Raising a lower bound with T1 and T2 operators, a few at a time: one C–C π bond and one C–H σ bond of the molecule CC=CO with its C3–O–H10 angle at 115°

The molecule C₃H₆O (SMILES CC=CO, with its heavy atoms numbered from the left), with its C3–O–H10 angle set to 115°. Bond lengths in Å: C2–C3 1.32; C3–H9 1.08. We keep 4 electrons in 4 localized RHF/6-31G* orbitals, and freeze the other 28. Filled in the mean field: 1 = σ(C3–H9), 2 = π(C2–C3). Empty: 3 = π*(C2–C3), 4 = σ*(C3–H9).

Let a_p and b_p remove an up and a down electron from orbital p, and E_pq = a_p†a_q + b_p†b_q. Then H = Σ h_pq E_pq + ½ Σ (pq|rs) (E_pq E_rs − δ_qr E_ps) is defined by these rounded integrals, with h_pq = h_qp and (pq|rs) = (qp|rs) = (rs|pq). Any others are set to zero. That can drop small repulsion integrals, apart from their mean field, which we add to h. With that and the rounding, this H is only a model of the active space. Energies are in millihartree.
h11 = −2134, h22 = −1566, h33 = −1285, h44 = −1199, h14 = −149, h23 = 197
(11|11) = 711, (11|22) = 366, (11|33) = 407, (11|44) = 653, (22|22) = 466, (22|33) = 464, (22|44) = 365, (33|33) = 495, (33|44) = 404, (44|44) = 652
(12|12) = 17, (13|13) = 27, (14|14) = 158, (23|23) = 132, (24|24) = 11, (34|34) = 20
(11|14) = 13, (11|23) = −113, (22|14) = 74, (22|23) = 8, (33|14) = 92, (33|23) = −13, (44|14) = −2, (44|23) = −109
(12|13) = −20, (12|24) = 12, (12|34) = −16, (13|24) = −15, (13|34) = 21, (14|23) = −38, (24|34) = −15

E₀ is the lowest energy of this finite-basis H for N↑ = 2 up and N↓ = 2 down electrons. Write u_p = a_p†a_p and d_p = b_p†b_p for the occupations. ⟨H⟩ is linear in the moments, the expectation values of normal-ordered products, which make up the reduced density matrices (RDMs). As H is real, we can take the state to be real, so that a product and its adjoint have the same moment. We also average every state over exchanging up and down, so that ⟨d1⟩ = ⟨u1⟩ and so on. Minimizing ⟨H⟩ over all values of the moments that meet a chosen set of necessary conditions is a semidefinite program, and gives a lower bound (the variational 2-RDM method, or bootstrap).

The N-representability conditions that we impose are:
- Sum rules: ⟨(N↑ − 2)X⟩ = ⟨(N↓ − 2)X⟩ = 0, where X is 1, a_p†a_q or b_p†b_q.
- The square O†O has ⟨O†O⟩ ≥ 0 for every real combination O of the operators in a chosen basis, so that their moment matrix ⟨A†B⟩ is positive semidefinite. It has a block for each way of changing N↑ and N↓, up to exchanging them: a†a (with b†b and 1), a†b, aa, ba, a†a†, a†b†, a and a†. Complete blocks give the P (pair), Q (hole pair) and G (particle–hole) conditions.

For a cubic operator O, the three-body terms cancel in the anticommutator {O†, O} = O†O + OO†, which we take as its square. So ⟨{O†, O}⟩ ≥ 0 is one more condition on the same moments (Erdahl). Cubic operators in the basis get blocks of their own, with entries ⟨{A†, B}⟩. The blocks are a†aa (with b†ba) and b†aa, which if complete give the T2 condition, and aaa and baa, which give T1. As in the T2′ condition, block a†aa can also take linear operators L′ and L″, through ⟨(O + L′)†(O + L′) + (O + L″)(O + L″)†⟩ ≥ 0.

This H is small enough to diagonalize, so we do that first. To make a trial state, we take the main kets of the exact lowest state, and optimize and round their amplitudes. This trial state, which we don't normalize, gives an upper bound. In its kets, pq creates the singlet pair a_p†b_q† + a_q†b_p†, and pp creates a_p†b_p†.
ψ = 500|11 22⟩ − 86|11 33⟩ − 43|22 44⟩ − 9|12 34⟩ + 8|33 44⟩ − 7|22 33⟩ − 3|11 23⟩ + 3|14 23⟩ − 2|11 44⟩ + |14 33⟩
Its energy is U ≈ −4832.378, and its correlation energy, counted from its first ket, is 39. The orbitals hold 1.98, 1.94, 0.06 and 0.02 electrons. By the gap we mean U minus the lower bound, and by a gain or loss a rise or fall of the lower bound. We also use E₀ to judge our progress and decide when to stop.

We start with every linear and quadratic operator in the basis. The bound is then −4834.044.

At each step we look for single operators or small groups that would rule out the current minimizer, and shortlist them, mainly by cheap estimates that use ψ. We try each candidate by solving again, and keep the one that raises the bound most per operator. Those that we show or work through are picked afterwards: the winner, and a sample that favours large gains and violations. Choices are made before rounding, and ties or very near ties are broken arbitrarily. Gains, losses and computed bounds follow from the rounded gaps, so a very small gain or loss shows as zero. Moments, matrix entries, weights and other diagnostics are each rounded from unrounded values, so they can disagree in the last digits, or show as zero when small. Numbers are computed in floating point unless they are called proved. Proved bounds are rounded outwards, and the windows between them come from the printed numbers, as do percentages. By the minimizer we mean the optimal moments, taken near their analytic centre if they aren't unique.

The dual solution is a certificate: it writes ⟨H⟩ as the bound plus nonnegative terms, such as weighted squares. A term's slack is its value in ψ, so the slacks add up to the gap and show where the bound, or ψ, falls short. In a tight certificate, an operator's square can therefore have a large weight only if the operator nearly annihilates ψ. A certificate's split into squares isn't unique, so squares that we quote in different places can come from different splits. If a square averages to −v at the minimizer, forcing it up to zero should raise the bound by about kv²/2, where k is its stiffness. A new operator often gains more than that, since it allows other squares too. One extra solve gives the stiffness of every square: 1/k = gᵀ(∇²Φ)⁻¹g, where g is the gradient of that average with respect to the independent moments, and Φ = −μ Σ log det is the interior-point solver's barrier, summed over the blocks and scalar inequalities, at the central path's point with μ = gap/200.

Step 1. The gap is 1.666. We try 22 candidates, and show 11.
(a) The minimizer has ⟨u3u4⟩ = 0.0025 (0.0003 in ψ) and ⟨u3d3⟩ = 0.0307 (0.0289 in ψ). For A = b3†b4a3, B = a2†a3a1 and C = b2†b1a3,
⟨{A†, A}⟩ = ⟨u3⟩ − ⟨u3u4⟩ − ⟨u3d3⟩ + ⟨u3d4⟩ = 0.0004
⟨{A†, B}⟩ = −⟨a1†b3†b4a2⟩ = −0.0064, ⟨{B†, B}⟩ = ⟨u2⟩ − ⟨u1u2⟩ + ⟨u1u3⟩ − ⟨u2u3⟩ = 0.035
⟨{A†, C}⟩ = ⟨a1†a3†a4a2⟩ = 0.0073, ⟨{B†, C}⟩ = −⟨a1†b2†b1a2⟩ = 0.000, ⟨{C†, C}⟩ = ⟨u2⟩ − ⟨u1u2⟩ + ⟨u1d3⟩ − ⟨u2d3⟩ = 0.035
So O = A + 0.2B − 0.2C has ⟨{O†, O}⟩ = −0.0023, against 0.00058 in ψ.
Adding a2†a3a1, b2†b1a3 and b3†b4a3 would give the enlarged matrix the lowest eigenvalue −0.0022, whose eigenvector's square has stiffness 260000, which suggests a gain of 0.63. They gain 0.468, though none of them helps alone.
(b) The minimizer has ⟨a1†b3†b4a2⟩ = 0.0064 (0.0045 in ψ; coefficient −64 in ⟨H⟩) and ⟨u1u4⟩ = 0 (0.00033 in ψ). For A = b1†a4a1 and B = b2†a3a1,
⟨{A†, A}⟩ = ⟨u1⟩ + ⟨u1u4⟩ − ⟨u1d1⟩ − ⟨u1d4⟩ = 0
⟨{A†, B}⟩ = −⟨a1†b3†b4a2⟩ = −0.0064, ⟨{B†, B}⟩ = ⟨u2⟩ + ⟨u1u3⟩ − ⟨u1d2⟩ − ⟨u2d3⟩ = 0.035
So O = A + 0.2B has ⟨{O†, O}⟩ = −0.0012, against 0.00026 in ψ.
Adding b1†a4a1 and b2†a3a1 would give eigenvalue −0.0012 and stiffness 1200000, so we expect 0.86. They gain 0.476, and separately they gain 0.000 and 0.000.
(c) The minimizer has ⟨u4⟩ = 0.0090 (0.0083 in ψ) and ⟨a1†b1†b3a3⟩ = −0.024 (−0.014 in ψ; coefficient 54 in ⟨H⟩). For A = b1a4a1 and B = b3a4a3,
⟨{A†, A}⟩ = 1 − 2⟨u1⟩ − ⟨u4⟩ + ⟨u1u4⟩ + ⟨u1d1⟩ + ⟨u1d4⟩ = 0.00003
⟨{A†, B}⟩ = ⟨a1†b1†b3a3⟩ = −0.024, ⟨{B†, B}⟩ = 1 − 2⟨u3⟩ − ⟨u4⟩ + ⟨u3u4⟩ + ⟨u3d3⟩ + ⟨u3d4⟩ = 0.96
So O = A + 0.03B has ⟨{O†, O}⟩ = −0.00055, against 0.00026 in ψ.
Adding b1a4a1 and b3a4a3 would give eigenvalue −0.00058 and stiffness 3100000, so we expect 0.52. They gain 0.301, though neither helps alone.
Gains from other candidates: a4†a3a1, b1†b2a1 and b4†b3a1 → 0.640; b1†a4a1, b2†a3a1 and b2†a4a2 → 0.673; b1†a3a2 and b3†a2a1 → 0.301; b3†a3a2 and b4†a3a1 → 0.457; b3†a3a2, b4†a3a1 and b4†a4a2 → 0.620; b2a3a1, b1a3a2 and b2a4a2 → 0.673; b3a4a1 and b4a4a2 → 0.457; b1a3a2 and b2a4a2 → 0.476.
We keep b1†a4a1 and b2†a3a1. The new certificate has b2†a3a1 in the square of b1†a4a1 + 0.12 b2†a3a1, with weight 555.

Step 2. The gap is 1.190. We try 22 candidates, and show 10.
Terms with most slack, taking at most one from each block: the square of a1†a2 + b1†b2 + a3†a4 + b3†b4 + … with weight 23 has 0.45; the square of b4a1 − b1a4 − 0.08 b3a2 + 0.08 b2a3 with weight 198 has 0.11.
(a) The minimizer has ⟨u1d4⟩ = 0.0002 (0.0006 in ψ). For A = b2†b4a1,
⟨{A†, A}⟩ = ⟨u2⟩ − ⟨u1d2⟩ + ⟨u1d4⟩ − ⟨u2u4⟩ = −0.00012
So O = A has ⟨{O†, O}⟩ = −0.00012, against 0.00028 in ψ.
Adding b2†b4a1 would give eigenvalue −0.00012 and stiffness 720000, so we expect 0.005. It gains 0.008.
(b) The minimizer has ⟨u3d3⟩ = 0.0303 (0.0289 in ψ) and ⟨u3d4⟩ = 0.0019 (0.0011 in ψ). For A = b3†a4a3 and B = b1†a4a1,
⟨{A†, A}⟩ = ⟨u3⟩ + ⟨u3u4⟩ − ⟨u3d3⟩ − ⟨u3d4⟩ = 0.00011
⟨{A†, B}⟩ = −⟨a1†b3†b1a3⟩ = 0.00048, ⟨{B†, B}⟩ = ⟨u1⟩ + ⟨u1u4⟩ − ⟨u1d1⟩ − ⟨u1d4⟩ = 0.00053
So O = A − 0.7B has ⟨{O†, O}⟩ = −0.00030, against 0.00012 in ψ.
Adding b3†a4a3 would give eigenvalue −0.00034 and stiffness 400000, so we expect 0.023. It gains 0.024.
Gains from other candidates: b1†a3a2 → 0.411; b1†a3a2 and b2†a4a2 → 0.678; b2†a4a1 → 0.002; b2†a4a2 → 0.197; b4a2a1 → 0.003; b1a4a1 → 0.021; b1a4a1 and b2a4a2 → 0.411; b2a3a2 → 0.002.
We keep b1†a3a2, which takes two electrons from π(C2–C3) and π*(C2–C3) and puts one into σ(C3–H9). Since b1†a3a2 puts an electron into the nearly full σ(C3–H9), and its adjoint puts an electron into the nearly full π(C2–C3), both nearly annihilate ψ, and its square averages to only 0.0002 there. The new certificate has b1†a3a2 in the square of b1†a3a2 + 0.11 b2†a3a1 + …, with weight 825.

Step 3. The gap is 0.779. We try 23 candidates, and show 9.
(a) The minimizer has ⟨a1†b1†b3a3⟩ = −0.030 (−0.014 in ψ; coefficient 54 in ⟨H⟩). For A = b1†a3a2 and B = b3†a2a1,
⟨{A†, A}⟩ = ⟨u1⟩ − ⟨u1d2⟩ − ⟨u1d3⟩ + ⟨u2u3⟩ = 0.00040
⟨{A†, B}⟩ = ⟨a1†b1†b3a3⟩ = −0.030, ⟨{B†, B}⟩ = ⟨u3⟩ + ⟨u1u2⟩ − ⟨u1d3⟩ − ⟨u2d3⟩ = 0.96
So O = A + 0.03B has ⟨{O†, O}⟩ = −0.00054, against 0.00026 in ψ.
Adding b3†a2a1 would give eigenvalue −0.00091 and stiffness 160000, so we expect 0.066. It gains 0.157.
(b) The minimizer has ⟨u2u4⟩ = 0.0064 (0.0077 in ψ) and ⟨a1†a3†a4a2⟩ = 0.0077 (0.0060 in ψ; coefficient 88 in ⟨H⟩). For A = b1a4a2 and B = b1a3a1,
⟨{A†, A}⟩ = 1 − ⟨u1⟩ − ⟨u2⟩ − ⟨u4⟩ + ⟨u1d2⟩ + ⟨u1d4⟩ + ⟨u2u4⟩ = 0.0002
⟨{A†, B}⟩ = ⟨a1†a3†a4a2⟩ = 0.0077, ⟨{B†, B}⟩ = 1 − 2⟨u1⟩ − ⟨u3⟩ + ⟨u1u3⟩ + ⟨u1d1⟩ + ⟨u1d3⟩ = 0.034
So O = A − 0.2B has ⟨{O†, O}⟩ = −0.0015, against 0.00015 in ψ.
Adding b1a3a1 and b1a4a2 would give eigenvalue −0.0014 and stiffness 230000, so we expect 0.23. They gain 0.261, though neither helps alone.
(c) The minimizer has ⟨a1†b2†b4a2⟩ = −0.00016 (0.00010 in ψ; coefficient 48 in ⟨H⟩). For A = b1†a4a1, B = b2†a2a1 and C = b2†a3a1,
⟨{A†, A}⟩ = ⟨u1⟩ + ⟨u1u4⟩ − ⟨u1d1⟩ − ⟨u1d4⟩ = 0.00071
⟨{A†, B}⟩ = −⟨a1†b2†b4a2⟩ = 0.00016, ⟨{B†, B}⟩ = ⟨u2⟩ + ⟨u1u2⟩ − ⟨u1d2⟩ − ⟨u2d2⟩ = 0.00035
⟨{A†, C}⟩ = −⟨a1†b3†b4a2⟩ = −0.00492, ⟨{B†, C}⟩ = ⟨u1a2†a3⟩ − ⟨d2a2†a3⟩ = 0.0010, ⟨{C†, C}⟩ = ⟨u2⟩ + ⟨u1u3⟩ − ⟨u1d2⟩ − ⟨u2d3⟩ = 0.0340
So O = A − 0.6B + 0.2C has ⟨{O†, O}⟩ = −0.00020, against 0.00018 in ψ.
Adding b2†a2a1 would give eigenvalue −0.00019 and stiffness 310000, so we expect 0.006. It gains 0.013.
Gains from other candidates: b1†a3a1 and b1†a4a2 → 0.261; b2†a4a1 → 0.004; b2†a4a2 → 0.267; b2a3a1, b2a4a2 and b3a4a3 → 0.300; b4a4a1 → 0.054; b1a4a3 → 0.006.
We keep b2†a4a2, which takes two electrons from π(C2–C3) and σ*(C3–H9) and puts one into π(C2–C3).

Step 4. The gap is 0.512. We try 23 candidates.
Terms with most slack: the square of a1†a4 + b1†b4 + 0.9 u3 − 1.79 + … with weight 126 has 0.12; the square of b1†a4a1 − 0.51 b2†a4a2 + 0.22 b2†a3a1 − 0.17 b1†a3a2 with weight 495 has 0.11; the square of a1†b1 + 0.68 a2†b3 − 0.5 a3†b3 + 0.34 a2†b2 + … with weight 52 has 0.039.
As a check, we then solve for each operator not yet in block b†aa, with these gains: b1†a2a1 → 0.016; b1†a3a1 → 0.000; b1†a4a2 → 0.000; b1†a4a3 → 0.000; b2†a2a1 → 0.026; b2†a4a1 → 0.000; b2†a3a2 → 0.000; b2†a4a3 → 0.014; b3†a2a1 → 0.165; b3†a3a1 → 0.038; b3†a4a1 → 0.000; b3†a3a2 → 0.000; b3†a4a2 → 0.017; b3†a4a3 → 0.083; b4†a2a1 → 0.000; b4†a3a1 → 0.000; b4†a4a1 → 0.012; b4†a3a2 → 0.037; b4†a4a2 → 0.000; b4†a4a3 → 0.000.
And for each not yet in block baa: b1a2a1 → 0.000; b2a2a1 → 0.000; b3a2a1 → 0.000; b4a2a1 → 0.000; b1a3a1 → 0.000; b2a3a1 → 0.000; b3a3a1 → 0.000; b4a3a1 → 0.000; b1a4a1 → 0.000; b2a4a1 → 0.000; b3a4a1 → 0.000; b4a4a1 → 0.000; b1a3a2 → 0.000; b2a3a2 → 0.000; b3a3a2 → 0.000; b4a3a2 → 0.000; b1a4a2 → 0.000; b2a4a2 → 0.000; b3a4a2 → 0.000; b4a4a2 → 0.000; b1a4a3 → 0.016; b2a4a3 → 0.000; b3a4a3 → 0.000; b4a4a3 → 0.000.
The best of these is also the best of our candidates. We keep b3†a2a1, which takes two electrons from σ(C3–H9) and π(C2–C3) and puts one into π*(C2–C3). To see why b2†a3a1 and b3†a2a1 go together, note that b2†a3a1|11 33⟩ = −b3†a2a1|11 22⟩. These kets have amplitudes −86 and 500 in ψ, so they cancel in b2†a3a1 − 0.17 b3†a2a1. Its square averages to 0.0067 in ψ, against 0.036 for b2†a3a1 alone. The new certificate has b3†a2a1 in the square of b1†a4a1 − 0.59 b1†a3a2 − 0.56 b2†a4a2 + 0.36 b2†a3a1 − 0.04 b3†a2a1, with weight 388, and its cross terms with b3†a2a1 supply 18 of the coefficient 54 of ⟨a1†b1†b3a3⟩ in ⟨H⟩.

Step 5. The gap is 0.347. We try 22 candidates, and show 8.
(a) The minimizer has ⟨u3d4⟩ = 0.0017 (0.0011 in ψ). For A = b2†a4a2, B = b4†a3a2, C = b2†a3a1 and D = b3†a2a1,
⟨{A†, A}⟩ = ⟨u2⟩ + ⟨u2u4⟩ − ⟨u2d2⟩ − ⟨u2d4⟩ = 0.00126
⟨{A†, B}⟩ = −⟨a2†b3†b4a4⟩ = −0.00018, ⟨{B†, B}⟩ = ⟨u4⟩ + ⟨u2u3⟩ − ⟨u2d4⟩ − ⟨u3d4⟩ = 0.00004
⟨{A†, C}⟩ = ⟨a1†a3†a4a2⟩ = 0.00628, ⟨{B†, C}⟩ = −⟨a1†b4†b2a2⟩ = 0.00017, ⟨{C†, C}⟩ = ⟨u2⟩ + ⟨u1u3⟩ − ⟨u1d2⟩ − ⟨u2d3⟩ = 0.0353
⟨{A†, D}⟩ = ⟨a1†b2†b3a4⟩ = 0.0249, ⟨{B†, D}⟩ = ⟨a1†b4†b3a3⟩ = 0.0000, ⟨{C†, D}⟩ = −⟨a2†b2†b3a3⟩ = 0.168, ⟨{D†, D}⟩ = ⟨u3⟩ + ⟨u1u2⟩ − ⟨u1d3⟩ − ⟨u2d3⟩ = 0.96
So O = A + B − 0.3C + 0.03D has ⟨{O†, O}⟩ = −0.00042, against 0.00018 in ψ.
Adding b4†a3a2 would give eigenvalue −0.00023 and stiffness 960000, so we expect 0.025. It gains 0.047.
(b) The minimizer has ⟨u3⟩ = 0.0304 (0.0298 in ψ) and ⟨a2†a3⟩ = −0.0070 (−0.0047 in ψ; coefficient 788 in ⟨H⟩). For A = b1a4a3, B = b3a4a1 and C = b2a4a1,
⟨{A†, A}⟩ = 1 − ⟨u1⟩ − ⟨u3⟩ − ⟨u4⟩ + ⟨u1d3⟩ + ⟨u1d4⟩ + ⟨u3u4⟩ = −0.00014
⟨{A†, B}⟩ = ⟨a1†b3†b1a3⟩ = −0.00056, ⟨{B†, B}⟩ = 1 − ⟨u1⟩ − ⟨u3⟩ − ⟨u4⟩ + ⟨u1u4⟩ + ⟨u1d3⟩ + ⟨u3d4⟩ = 0.0008
⟨{A†, C}⟩ = ⟨a1†b2†b1a3⟩ = 0.0003, ⟨{B†, C}⟩ = −⟨a2†a3⟩ + ⟨d1a2†a3⟩ + ⟨d4a2†a3⟩ = 0.0003, ⟨{C†, C}⟩ = 1 − ⟨u1⟩ − ⟨u2⟩ − ⟨u4⟩ + ⟨u1u4⟩ + ⟨u1d2⟩ + ⟨u2d4⟩ = 0.0008
So O = A + 0.5B − 0.3C has ⟨{O†, O}⟩ = −0.00070, against 0.000056 in ψ.
Adding b2a4a1, b3a4a1 and b1a4a3 would give eigenvalue −0.00051 and stiffness 750000, so we expect 0.10. They gain 0.077, and separately they gain 0.000, 0.000 and 0.019.
Gains from other candidates: b2†a2a1 → 0.026; b3†a3a1 → 0.046; b3†a4a3 → 0.044; b4†a4a1 → 0.011; b4a3a1, b3a4a1 and b1a4a3 → 0.067; b4a4a2 and b1a4a3 → 0.042.
We keep b4†a3a2, which takes two electrons from π(C2–C3) and π*(C2–C3) and puts one into σ*(C3–H9). Since b4†a3a2 takes an electron from the nearly empty π*(C2–C3), and its adjoint takes an electron from the nearly empty σ*(C3–H9), both nearly annihilate ψ, and its square averages to only 0.0002 there. The new certificate has b4†a3a2 in the square of b1†a3a2 − 0.33 b4†a3a2 + 0.33 b1†a4a1 + 0.17 b2†a3a1 + …, with weight 850, and its cross terms with b4†a3a2 supply −559 of the coefficient −596 of ⟨a1†a4⟩ in ⟨H⟩.

Step 6. The gap is 0.300. We try 22 candidates, and show 10.
(a) The minimizer has ⟨u3⟩ = 0.0304 (0.0298 in ψ). For A = b1a4a3 and B = b4a3a1,
⟨{A†, A}⟩ = 1 − ⟨u1⟩ − ⟨u3⟩ − ⟨u4⟩ + ⟨u1d3⟩ + ⟨u1d4⟩ + ⟨u3u4⟩ = −0.00012
⟨{A†, B}⟩ = −⟨a1†b4†b1a4⟩ = −0.00044, ⟨{B†, B}⟩ = 1 − ⟨u1⟩ − ⟨u3⟩ − ⟨u4⟩ + ⟨u1u3⟩ + ⟨u1d4⟩ + ⟨u3d4⟩ = 0.0012
So O = A + 0.3B has ⟨{O†, O}⟩ = −0.00028, against 0.000005 in ψ.
Adding b4a3a1 and b1a4a3 would give eigenvalue −0.00026 and stiffness 1900000, so we expect 0.064. They gain 0.047, and separately they gain 0.000 and 0.014.
(b) The minimizer has ⟨u3d4⟩ = 0.0015 (0.0011 in ψ). For A = b4†a3a2 and B = b3†a3a1,
⟨{A†, A}⟩ = ⟨u4⟩ + ⟨u2u3⟩ − ⟨u2d4⟩ − ⟨u3d4⟩ = 0.00004
⟨{A†, B}⟩ = −⟨a1†b4†b3a2⟩ = −0.00052, ⟨{B†, B}⟩ = ⟨u3⟩ + ⟨u1u3⟩ − ⟨u1d3⟩ − ⟨u3d3⟩ = 0.0013
So O = A + 0.4B has ⟨{O†, O}⟩ = −0.00017, against 0.000054 in ψ.
Adding b3†a3a1 would give eigenvalue −0.00028 and stiffness 1700000, so we expect 0.067. It gains 0.050.
(c) The minimizer has ⟨u3d4⟩ = 0.0015 (0.0011 in ψ) and ⟨a1†b4†b2a3⟩ = 0.00031 (0.00010 in ψ; coefficient −60 in ⟨H⟩). For A = b4†a3a2 and B = b2†a2a1,
⟨{A†, A}⟩ = ⟨u4⟩ + ⟨u2u3⟩ − ⟨u2d4⟩ − ⟨u3d4⟩ = 0.00004
⟨{A†, B}⟩ = ⟨a1†b4†b2a3⟩ = 0.00031, ⟨{B†, B}⟩ = ⟨u2⟩ + ⟨u1u2⟩ − ⟨u1d2⟩ − ⟨u2d2⟩ = 0.00022
So O = A − 0.8B has ⟨{O†, O}⟩ = −0.00032, against 0.00010 in ψ.
Adding b2†a2a1 would give eigenvalue −0.00031 and stiffness 690000, so we expect 0.033. It gains 0.036.
Gains from other candidates: b1†a2a1 → 0.014; b1†a2a1, b3†a3a2 and b4†a4a2 → 0.064; b1†a2a1 and b4†a3a1 → 0.041; b1†a2a1 and b4†a4a2 → 0.047; b3†a4a3 → 0.026; b4†a4a1 → 0.026; b1a4a3 → 0.014.
We keep b3†a3a1, which takes two electrons from σ(C3–H9) and π*(C2–C3) and puts one into π*(C2–C3).

Step 7. The gap is 0.250. We try 22 candidates, and show 11.
Slack in each block or other part of the certificate, leaving out any that rounds to zero: a†a 0.176, a†b 0.017, ba 0.017, a†b† 0.006, b†aa 0.034.
(a) The minimizer has ⟨u1d3⟩ = 0.02917 (0.02885 in ψ) and ⟨u3d3⟩ = 0.0293 (0.0289 in ψ). For A = b1†a3a2, B = b3†a3a1, C = b3†a4a2 and D = b3†a2a1,
⟨{A†, A}⟩ = ⟨u1⟩ − ⟨u1d2⟩ − ⟨u1d3⟩ + ⟨u2u3⟩ = 0.000295
⟨{A†, B}⟩ = −⟨a1†b1†b3a2⟩ = −0.000010, ⟨{B†, B}⟩ = ⟨u3⟩ + ⟨u1u3⟩ − ⟨u1d3⟩ − ⟨u3d3⟩ = 0.00131
⟨{A†, C}⟩ = −⟨a1†b4†b3a3⟩ = 0.00018, ⟨{B†, C}⟩ = ⟨a1†a3†a4a2⟩ = 0.00630, ⟨{C†, C}⟩ = ⟨u3⟩ + ⟨u2u4⟩ − ⟨u2d3⟩ − ⟨u3d4⟩ = 0.0358
⟨{A†, D}⟩ = ⟨a1†b1†b3a3⟩ = −0.0161, ⟨{B†, D}⟩ = ⟨u1a2†a3⟩ − ⟨d3a2†a3⟩ = −0.0066, ⟨{C†, D}⟩ = −⟨u2a1†a4⟩ + ⟨d3a1†a4⟩ = 0.001, ⟨{D†, D}⟩ = ⟨u3⟩ + ⟨u1u2⟩ − ⟨u1d3⟩ − ⟨u2d3⟩ = 0.96
So O = A + 0.7B − 0.12C + 0.02D has ⟨{O†, O}⟩ = −0.00011, against 0.000073 in ψ.
Adding b3†a4a2 would give eigenvalue −0.00011 and stiffness 2600000, so we expect 0.016. It gains 0.026.
(b) For A = b2†a2a1 and B = b3†a3a1,
⟨{A†, A}⟩ = ⟨u2⟩ + ⟨u1u2⟩ − ⟨u1d2⟩ − ⟨u2d2⟩ = 0.00006
⟨{A†, B}⟩ = −⟨a2†b3†b2a3⟩ = −0.00047, ⟨{B†, B}⟩ = ⟨u3⟩ + ⟨u1u3⟩ − ⟨u1d3⟩ − ⟨u3d3⟩ = 0.0013
So O = A + 0.3B has ⟨{O†, O}⟩ = −0.00011, against 0.000020 in ψ.
Adding b2†a2a1 would give eigenvalue −0.00019 and stiffness 820000, so we expect 0.015. It gains 0.028.
(c) The minimizer has ⟨u3⟩ = 0.0304 (0.0298 in ψ). For A = b1a4a3 and B = b4a3a1,
⟨{A†, A}⟩ = 1 − ⟨u1⟩ − ⟨u3⟩ − ⟨u4⟩ + ⟨u1d3⟩ + ⟨u1d4⟩ + ⟨u3u4⟩ = −0.00001
⟨{A†, B}⟩ = −⟨a1†b4†b1a4⟩ = −0.00040, ⟨{B†, B}⟩ = 1 − ⟨u1⟩ − ⟨u3⟩ − ⟨u4⟩ + ⟨u1u3⟩ + ⟨u1d4⟩ + ⟨u3d4⟩ = 0.0013
So O = A + 0.3B has ⟨{O†, O}⟩ = −0.00013, against 0.000005 in ψ.
Adding b4a3a1 and b1a4a3 would give eigenvalue −0.00013 and stiffness 2900000, so we expect 0.025. They gain 0.027, and separately they gain 0.000 and 0.000.
Gains from other candidates: b1†a4a3, b3†a4a1 and b4†a4a3 → 0.013; b2†a4a3 → 0.015; b3†a4a3 → 0.016; b4†a4a1 → 0.021; b1a2a1, b4a2a1 and b3a3a2 → 0.013; b3a2a1 and b2a3a1 → 0.007; b3a4a1 and b1a4a3 → 0.019; b4a4a2 and b1a4a3 → 0.023.
We keep b2†a2a1, which takes two electrons from σ(C3–H9) and π(C2–C3) and puts one into π(C2–C3).

Step 8. The gap is 0.222. We try 22 candidates, and show 8.
Terms with most slack: the square of a2†a3 + b2†b3 − 0.79 a1†a4 − 1.07 + … with weight 139 has 0.07; the square of b1†a3a2 − 0.66 b4†a3a2 − 0.33 b2†a4a2 + 0.31 b1†a4a1 + … with weight 479 has 0.019; the square of a1†b4 − 0.99 a2†b3 − 0.4 a1†b1 − 0.2 a4†b4 + … with weight 138 has 0.018.
add | lowest eigenvector of the enlarged matrix | eigenvalue −v | eigenvector's square in ψ | k | kv²/2 | gain
b1†a2a1 | b1†a2a1 | −0.000033 | 0.000073 | 2300000 | 0.001 | 0.002
b2†a4a3 | 0.8 b4†a3a2 + 0.4 b2†a4a2 + 0.4 b3†a3a1 − 0.012 b2†a4a3 + … | −0.000074 | 0.0000035 | 7300000 | 0.020 | 0.019
b3†a4a2 | 0.6 b2†a2a1 − 0.5 b3†a3a1 − 0.4 b4†a3a2 + 0.1 b3†a4a2 + … | −0.000084 | 0.000012 | 3100000 | 0.011 | 0.017
b3†a4a3 | 0.8 b3†a4a3 − 0.6 b1†a4a1 − 0.2 b2†a4a2 + 0.1 b3†a3a1 + … | −0.00025 | 0.000022 | 410000 | 0.013 | 0.014
b4†a4a1 | 0.8 b2†a2a1 − 0.5 b4†a4a1 + 0.2 b4†a3a2 − 0.1 b1†a4a1 + … | −0.00015 | 0.000014 | 310000 | 0.003 | 0.006
b2a2a1, b3a2a1, b1a3a2 | 0.9 b3a2a1 − 0.4 b1a3a2 + 0.006 b2a2a1 | −0.00022 | 0.000015 | 480000 | 0.012 | 0.013
b3a2a1, b1a3a2 | 0.9 b3a2a1 − 0.5 b1a3a2 | −0.00019 | 0.000045 | 450000 | 0.008 | 0.008
b3a4a1, b1a4a3 | 0.9 b1a4a3 + 0.4 b3a4a1 | −0.00025 | 0.000014 | 590000 | 0.018 | 0.022
We keep b2†a4a3, which takes two electrons from π*(C2–C3) and σ*(C3–H9) and puts one into π(C2–C3). Note that (b3†a3a1)†|12 34⟩ = −(b2†a4a3)†|11 22⟩ and (b3†a3a1)†|14 23⟩ = (b2†a4a3)†|11 22⟩. In ψ, |12 34⟩, |14 23⟩ and |11 22⟩ have amplitudes −9, 3 and 500, so they cancel in the adjoint of b3†a3a1 − 0.024 b2†a4a3. Its square averages to 0.00057 in ψ, against 0.0011 for b3†a3a1 alone. The new certificate has b2†a4a3 in the square of b4†a3a2 − 0.74 b1†a3a2 + 0.44 b3†a3a1 − 0.012 b2†a4a3 + …, with weight 230.

Step 9. The gap is 0.203. We try 22 candidates, and show 6.
add | eigenvector | −v | in ψ | k | kv²/2 | gain
b1†a4a3, b3†a4a1, b4†a4a3 | 0.7 b3†a4a1 − 0.7 b4†a4a3 − 0.012 b1†a4a3 | −0.00026 | 0.000053 | 970000 | 0.033 | 0.018
b3†a3a2, b4†a3a1, b4†a4a3 | 0.8 b4†a4a3 − 0.6 b3†a3a2 − 0.1 b4†a3a1 | −0.00025 | 0.000062 | 450000 | 0.014 | 0.014
b3†a4a2 | 0.6 b2†a2a1 + 0.5 b4†a3a2 − 0.4 b1†a3a2 + 0.3 b3†a4a2 + … | −0.00014 | 0.000014 | 1700000 | 0.017 | 0.023
b3†a4a3 | 0.7 b3†a4a3 − 0.6 b1†a4a1 − 0.2 b2†a4a2 + 0.1 b1†a3a2 + … | −0.00023 | 0.000005 | 480000 | 0.013 | 0.014
b1a2a1, b4a2a1, b3a3a2 | 0.7 b3a3a2 − 0.7 b4a2a1 − 0.012 b1a2a1 | −0.00026 | 0.000053 | 970000 | 0.033 | 0.018
b4a2a1, b1a4a2 | b4a2a1 + 0.3 b1a4a2 | −0.00011 | 0.000002 | 2000000 | 0.012 | 0.012
We keep b3†a4a2, which takes two electrons from π(C2–C3) and σ*(C3–H9) and puts one into π*(C2–C3). The new certificate has b3†a4a2 in the square of b1†a3a2 − 0.6 b1†a4a1 − 0.45 b2†a2a1 − 0.14 b3†a4a2 + …, with weight 343, and its cross terms with b3†a4a2 supply −59 of the coefficient −80 of ⟨a1†b2†b1a3⟩ in ⟨H⟩.

Step 10. The gap is 0.180. We try 22 candidates, and show 8.
Slack by part: a†a 0.132, a†b 0.016, ba 0.019, a†b† 0.007, b†aa 0.006.
(a) The minimizer has ⟨u3d3⟩ = 0.0293 (0.0289 in ψ). For A = b1†a4a1, B = b3†a4a3 and C = b2†a3a1,
⟨{A†, A}⟩ = ⟨u1⟩ + ⟨u1u4⟩ − ⟨u1d1⟩ − ⟨u1d4⟩ = 0.00068
⟨{A†, B}⟩ = −⟨a1†b3†b1a3⟩ = 0.000329, ⟨{B†, B}⟩ = ⟨u3⟩ + ⟨u3u4⟩ − ⟨u3d3⟩ − ⟨u3d4⟩ = 0.00012
⟨{A†, C}⟩ = −⟨a1†b3†b4a2⟩ = −0.00475, ⟨{B†, C}⟩ = ⟨a1†b3†b2a4⟩ = −0.00162, ⟨{C†, C}⟩ = ⟨u2⟩ + ⟨u1u3⟩ − ⟨u1d2⟩ − ⟨u2d3⟩ = 0.036
So O = A − B + 0.1C has ⟨{O†, O}⟩ = −0.00012, against 0.000072 in ψ.
Adding b3†a4a3 would give eigenvalue −0.00011 and stiffness 750000, so we expect 0.005. It gains 0.022.
(b) The minimizer has ⟨u3⟩ = 0.0304 (0.0298 in ψ). For A = b1a4a3 and B = b3a3a2,
⟨{A†, A}⟩ = 1 − ⟨u1⟩ − ⟨u3⟩ − ⟨u4⟩ + ⟨u1d3⟩ + ⟨u1d4⟩ + ⟨u3u4⟩ = −0.00005
⟨{A†, B}⟩ = −⟨a1†b4†b2a3⟩ = −0.00012, ⟨{B†, B}⟩ = 1 − ⟨u2⟩ − 2⟨u3⟩ + ⟨u2u3⟩ + ⟨u2d3⟩ + ⟨u3d3⟩ = 0.00023
So O = A + 0.4B has ⟨{O†, O}⟩ = −0.00011, against 0.000023 in ψ.
Adding b3a3a2 and b1a4a3 would give eigenvalue −0.000093 and stiffness 2400000, so we expect 0.010. They gain 0.008, and separately they gain 0.000 and 0.002.
(c) For A = b2†a2a1, B = b4†a4a1 and C = b2†a3a1,
⟨{A†, A}⟩ = ⟨u2⟩ + ⟨u1u2⟩ − ⟨u1d2⟩ − ⟨u2d2⟩ = 0.000124
⟨{A†, B}⟩ = −⟨a2†b4†b2a4⟩ = 0.000281, ⟨{B†, B}⟩ = ⟨u4⟩ + ⟨u1u4⟩ − ⟨u1d4⟩ − ⟨u4d4⟩ = 0.00070
⟨{A†, C}⟩ = ⟨u1a2†a3⟩ − ⟨d2a2†a3⟩ = 0.00125, ⟨{B†, C}⟩ = −⟨a2†b4†b3a4⟩ = −0.0001, ⟨{C†, C}⟩ = ⟨u2⟩ + ⟨u1u3⟩ − ⟨u1d2⟩ − ⟨u2d3⟩ = 0.036
So O = A − 0.4B − 0.04C has ⟨{O†, O}⟩ = −0.000034, against 0.000015 in ψ.
Adding b4†a4a1 would give eigenvalue −0.000062 and stiffness 570000, so we expect 0.001. It gains 0.027.
Gains from other candidates: b1†a4a2 and b4†a4a3 → 0.010; b4a2a1 and b1a4a2 → 0.013; b4a3a1 and b1a4a3 → 0.011; b3a4a1 and b1a4a3 → 0.014; b4a4a2 and b1a4a3 → 0.009.
We keep b4†a4a1, which takes two electrons from σ(C3–H9) and σ*(C3–H9) and puts one into σ*(C3–H9).

Step 11. The gap is 0.153. We try 22 candidates, and show 10.
Terms with most slack: the square of a1†a4 + b1†b4 − 0.29 a2†a3 + 0.45 + … with weight 400 has 0.054; the square of a2†b3 − 0.67 a1†b4 − 0.41 a3†b3 − 0.32 a4†b4 + … with weight 169 has 0.013.
(a) The minimizer has ⟨u3d3⟩ = 0.0293 (0.0289 in ψ). For A = b3†a4a3, B = b1†a4a1, C = b2†a4a2 and D = b2†a4a3,
⟨{A†, A}⟩ = ⟨u3⟩ + ⟨u3u4⟩ − ⟨u3d3⟩ − ⟨u3d4⟩ = 0.00014
⟨{A†, B}⟩ = −⟨a1†b3†b1a3⟩ = 0.000333, ⟨{B†, B}⟩ = ⟨u1⟩ + ⟨u1u4⟩ − ⟨u1d1⟩ − ⟨u1d4⟩ = 0.00066
⟨{A†, C}⟩ = −⟨a2†b3†b2a3⟩ = −0.00033, ⟨{B†, C}⟩ = −⟨a1†b2†b1a2⟩ = −0.00089, ⟨{C†, C}⟩ = ⟨u2⟩ + ⟨u2u4⟩ − ⟨u2d2⟩ − ⟨u2d4⟩ = 0.00126
⟨{A†, D}⟩ = ⟨a2†a3⟩ − ⟨d3a2†a3⟩ − ⟨d4a2†a3⟩ = −0.0060, ⟨{B†, D}⟩ = −⟨a1†b2†b1a3⟩ = −0.0001, ⟨{C†, D}⟩ = −⟨d2a2†a3⟩ + ⟨u4a2†a3⟩ = 0.006, ⟨{D†, D}⟩ = ⟨u2⟩ − ⟨u2d3⟩ − ⟨u2d4⟩ + ⟨u3u4⟩ = 0.96
So O = A − 0.9B − 0.4C + 0.01D has ⟨{O†, O}⟩ = −0.00017, against 0.000003 in ψ.
Adding b3†a4a3 would give eigenvalue −0.00012 and stiffness 1400000, so we expect 0.010. It gains 0.030.
(b) The minimizer has ⟨u3⟩ = 0.0304 (0.0298 in ψ). For A = b1a4a3 and B = b3a4a1,
⟨{A†, A}⟩ = 1 − ⟨u1⟩ − ⟨u3⟩ − ⟨u4⟩ + ⟨u1d3⟩ + ⟨u1d4⟩ + ⟨u3u4⟩ = −0.00005
⟨{A†, B}⟩ = ⟨a1†b3†b1a3⟩ = −0.00033, ⟨{B†, B}⟩ = 1 − ⟨u1⟩ − ⟨u3⟩ − ⟨u4⟩ + ⟨u1u4⟩ + ⟨u1d3⟩ + ⟨u3d4⟩ = 0.0007
So O = A + 0.4B has ⟨{O†, O}⟩ = −0.00020, against 0.000007 in ψ.
Adding b3a4a1 and b1a4a3 would give eigenvalue −0.00018 and stiffness 1100000, so we expect 0.018. They gain 0.015, and separately they gain 0.000 and 0.002.
(c) For A = b4†a4a3 and B = b1†a4a2,
⟨{A†, A}⟩ = ⟨u4⟩ + ⟨u3u4⟩ − ⟨u3d4⟩ − ⟨u4d4⟩ = −0.00006
⟨{A†, B}⟩ = −⟨a1†b3†b2a4⟩ = 0.0016, ⟨{B†, B}⟩ = ⟨u1⟩ − ⟨u1d2⟩ − ⟨u1d4⟩ + ⟨u2u4⟩ = 0.04
So O = A − 0.04B has ⟨{O†, O}⟩ = −0.00012, against 0.000011 in ψ.
Adding b1†a4a2 and b4†a4a3 would give eigenvalue −0.00013 and stiffness 2000000, so we expect 0.017. They gain 0.009, and separately they gain 0.000 and 0.003.
Gains from other candidates: b2†a3a2 and b4†a4a3 → 0.009; b3†a3a2, b4†a3a1 and b4†a4a3 → 0.009; b4a2a1 and b1a4a2 → 0.010; b4a2a1 and b4a4a3 → 0.006; b4a3a1 and b1a4a3 → 0.009; b3a3a2 and b1a4a3 → 0.007; b4a4a2 and b1a4a3 → 0.008.
We keep b3†a4a3, which takes two electrons from π*(C2–C3) and σ*(C3–H9) and puts one into π*(C2–C3).

Step 12. The gap is 0.123. We try 17 candidates, and show 9.
Slack by part: a†a 0.055, a†b 0.006, ba 0.026, a†b† 0.032, b†aa 0.004.
(a) The minimizer has ⟨d2a2†a3⟩ = −0.0063 (−0.0058 in ψ; coefficient 32 in ⟨H⟩) and ⟨u3d3⟩ = 0.02923 (0.02891 in ψ). For A = b4†a4a3, B = b3†a3a2, C = b2†a3a2 and D = b4†a3a1,
⟨{A†, A}⟩ = ⟨u4⟩ + ⟨u3u4⟩ − ⟨u3d4⟩ − ⟨u4d4⟩ = 0.00005
⟨{A†, B}⟩ = ⟨a2†b4†b3a4⟩ = 0.00008, ⟨{B†, B}⟩ = ⟨u3⟩ + ⟨u2u3⟩ − ⟨u2d3⟩ − ⟨u3d3⟩ = 0.00068
⟨{A†, C}⟩ = ⟨a2†b4†b2a4⟩ = −0.00020, ⟨{B†, C}⟩ = ⟨a2†a3⟩ − ⟨d2a2†a3⟩ − ⟨d3a2†a3⟩ = 0.00023, ⟨{C†, C}⟩ = ⟨u2⟩ + ⟨u2u3⟩ − ⟨u2d2⟩ − ⟨u2d3⟩ = 0.0006
⟨{A†, D}⟩ = −⟨u3a1†a4⟩ + ⟨d4a1†a4⟩ = 0.0008, ⟨{B†, D}⟩ = −⟨a1†b3†b4a2⟩ = −0.0046, ⟨{C†, D}⟩ = −⟨a1†b2†b4a2⟩ = −0.0001, ⟨{D†, D}⟩ = ⟨u4⟩ + ⟨u1u3⟩ − ⟨u1d4⟩ − ⟨u3d4⟩ = 0.036
So O = A − 0.9B + 0.4C − 0.1D has ⟨{O†, O}⟩ = −0.00039, against 0.000061 in ψ.
Adding b2†a3a2, b3†a3a2, b4†a3a1 and b4†a4a3 would give eigenvalue −0.00022 and stiffness 690000, so we expect 0.017. They gain 0.018.
(b) For A = b4†a4a3, B = b4†a4a2 and C = b4†a3a1,
⟨{A†, A}⟩ = ⟨u4⟩ + ⟨u3u4⟩ − ⟨u3d4⟩ − ⟨u4d4⟩ = 0.00005
⟨{A†, B}⟩ = ⟨u4a2†a3⟩ − ⟨d4a2†a3⟩ = −0.00008, ⟨{B†, B}⟩ = ⟨u4⟩ + ⟨u2u4⟩ − ⟨u2d4⟩ − ⟨u4d4⟩ = 0.00118
⟨{A†, C}⟩ = −⟨u3a1†a4⟩ + ⟨d4a1†a4⟩ = 0.0008, ⟨{B†, C}⟩ = ⟨a1†a3†a4a2⟩ = 0.0062, ⟨{C†, C}⟩ = ⟨u4⟩ + ⟨u1u3⟩ − ⟨u1d4⟩ − ⟨u3d4⟩ = 0.036
So O = A + 0.8B − 0.16C has ⟨{O†, O}⟩ = −0.00024, against 0.00011 in ψ.
Adding b4†a3a1, b4†a4a2 and b4†a4a3 would give eigenvalue −0.00015 and stiffness 290000, so we expect 0.003. They gain 0.005, though none of them helps alone.
Gains from other candidates: b1†a4a2 and b4†a4a3 → 0.001; b2†a3a2 and b4†a4a3 → 0.000; b4a2a1, b4a3a1 and b4a4a2 → 0.005; b4a2a1, b2a4a1, b3a4a1 and b4a4a2 → 0.018; b4a2a1 and b1a4a2 → 0.001; b2a4a1 and b1a4a2 → 0.001; b3a4a1 and b1a4a3 → 0.000.
We keep b2†a3a2, b3†a3a2, b4†a3a1 and b4†a4a3.

Step 13. The gap is 0.105. We try 17 candidates, and show 7.
add | eigenvector | −v | in ψ | k | kv²/2 | gain
b1†a2a1 | 0.8 b1†a2a1 − 0.4 b2†a3a2 + 0.4 b3†a3a2 − 0.3 b4†a4a3 + … | −0.000081 | 0.000036 | 2200000 | 0.007 | 0.017
b1†a2a1, b1†a3a1, b1†a4a2 | 0.6 b1†a2a1 + 0.5 b3†a3a2 − 0.5 b2†a3a2 + 0.4 b1†a3a1 + … | −0.00017 | 0.000070 | 540000 | 0.008 | 0.024
b1†a2a1, b1†a4a2 | 0.6 b2†a3a2 − 0.6 b1†a2a1 − 0.4 b3†a3a2 + 0.07 b1†a4a2 + … | −0.00014 | 0.000038 | 1100000 | 0.011 | 0.019
b1†a2a1, b1†a4a2, b4†a2a1 | 0.7 b2†a3a2 − 0.5 b1†a2a1 − 0.4 b3†a3a2 − 0.1 b4†a4a3 + … | −0.00018 | 0.000004 | 1100000 | 0.018 | 0.031
b1†a4a2, b4†a2a1 | 0.8 b2†a3a2 − 0.6 b3†a3a2 − 0.3 b4†a4a3 + 0.09 b1†a4a2 + … | −0.00011 | 0.000018 | 2600000 | 0.016 | 0.024
b2a4a1, b3a4a1, b1a4a3 | 0.9 b1a4a3 + 0.3 b3a4a1 − 0.3 b2a4a1 | −0.000070 | 0.000047 | 2000000 | 0.005 | 0.009
b2a4a1, b1a4a2 | 0.8 b2a4a1 − 0.6 b1a4a2 | −0.0000093 | 0.0000014 | 16000000 | 0.001 | 0.001
We keep b1†a2a1, which takes two electrons from σ(C3–H9) and π(C2–C3) and puts one into σ(C3–H9). The new certificate has b1†a2a1 in the square of b4†a4a3 − 0.74 b1†a2a1 + 0.46 b2†a3a2 − 0.43 b3†a3a2 + …, with weight 306.

With 17 operators added, the bound is −4832.466 and the gap is 0.088. We stop here, because little is left to gain in this way.

To judge what completing one block would gain, we can add up kv²/2 over the negative eigenvectors that it would have at the last minimizer:
block | lowest eigenvalue | Σ kv²/2 | gain
a†aa | −0.00025 | 0.073 | 0.073
b†aa | −0.00010 | 0.016 | 0.035
aaa | 0 | 0 | 0.000
baa | −0.00010 | 0.016 | 0.035
Completing every cubic block would leave a gap of 0.015.

To see which of the first 12 choices still matter, we take each out of the final basis in turn:
operators | gain when added | loss if removed now
b1†a4a1, b2†a3a1 | 0.476 | 0.025
b1†a3a2 | 0.411 | 0.049
b2†a4a2 | 0.267 | 0.009
b3†a2a1 | 0.165 | 0.009
b4†a3a2 | 0.047 | 0.027
b3†a3a1 | 0.050 | 0.008
b2†a2a1 | 0.028 | 0.008
b2†a4a3 | 0.019 | 0.012
b3†a4a2 | 0.023 | 0.012
b4†a4a1 | 0.027 | 0.010
b3†a4a3 | 0.030 | 0.008
b2†a3a2, b3†a3a2, b4†a3a1, b4†a4a3 | 0.018 | 0.035

The sum-of-squares certificate for the conditions that we chose, rounded to rational numbers and verified in exact arithmetic, proves E₀ ≥ −4832.467. These are some of its main squares:
weight | operator | slack
552 | b1†b4 + 0.4 a1†a4 − 0.17 b2†b3 − 0.11 a2†a3 + … | 0.023
253 | a2†b2† + 0.17 a3†b3† + 0.06 a2†b3† + 0.06 a3†b2† + … | 0.001
632 | b4†a3a2 − 0.46 b4†a4a1 + 0.38 b3†a3a1 − 0.21 b2†a2a1 + … | 0.0005
557 | b1†a3a2 + 0.52 b1†a4a1 − 0.35 b2†a4a2 + 0.28 b2†a3a1 + … | 0.001
220 | b2†a4a2 − 0.66 b3†a3a1 + 0.46 b1†a4a1 − 0.32 b4†a4a1 + … | 0.001
108 | b4†a4a1 + 0.82 b1†a4a1 + 0.27 b3†a4a2 − 0.23 b3†a4a3 + … | 0.0002
Note that a2†b2†|11 33⟩ = a3†b3†|11 22⟩. These kets have amplitudes −86 and 500 in ψ, so they cancel in a2†b2† + 0.17 a3†b3†. Its square averages to 0.00003 in ψ, against 0.029 for a2†b2† alone.

With the trial state, we have proved −4832.467 ≤ E₀ ≤ −4832.378, a window of 0.089, or 0.23% of ψ's correlation energy. Our earlier diagonalization gave E₀ ≈ −4832.392, so the lower bound is off by 0.075 and the upper by 0.014.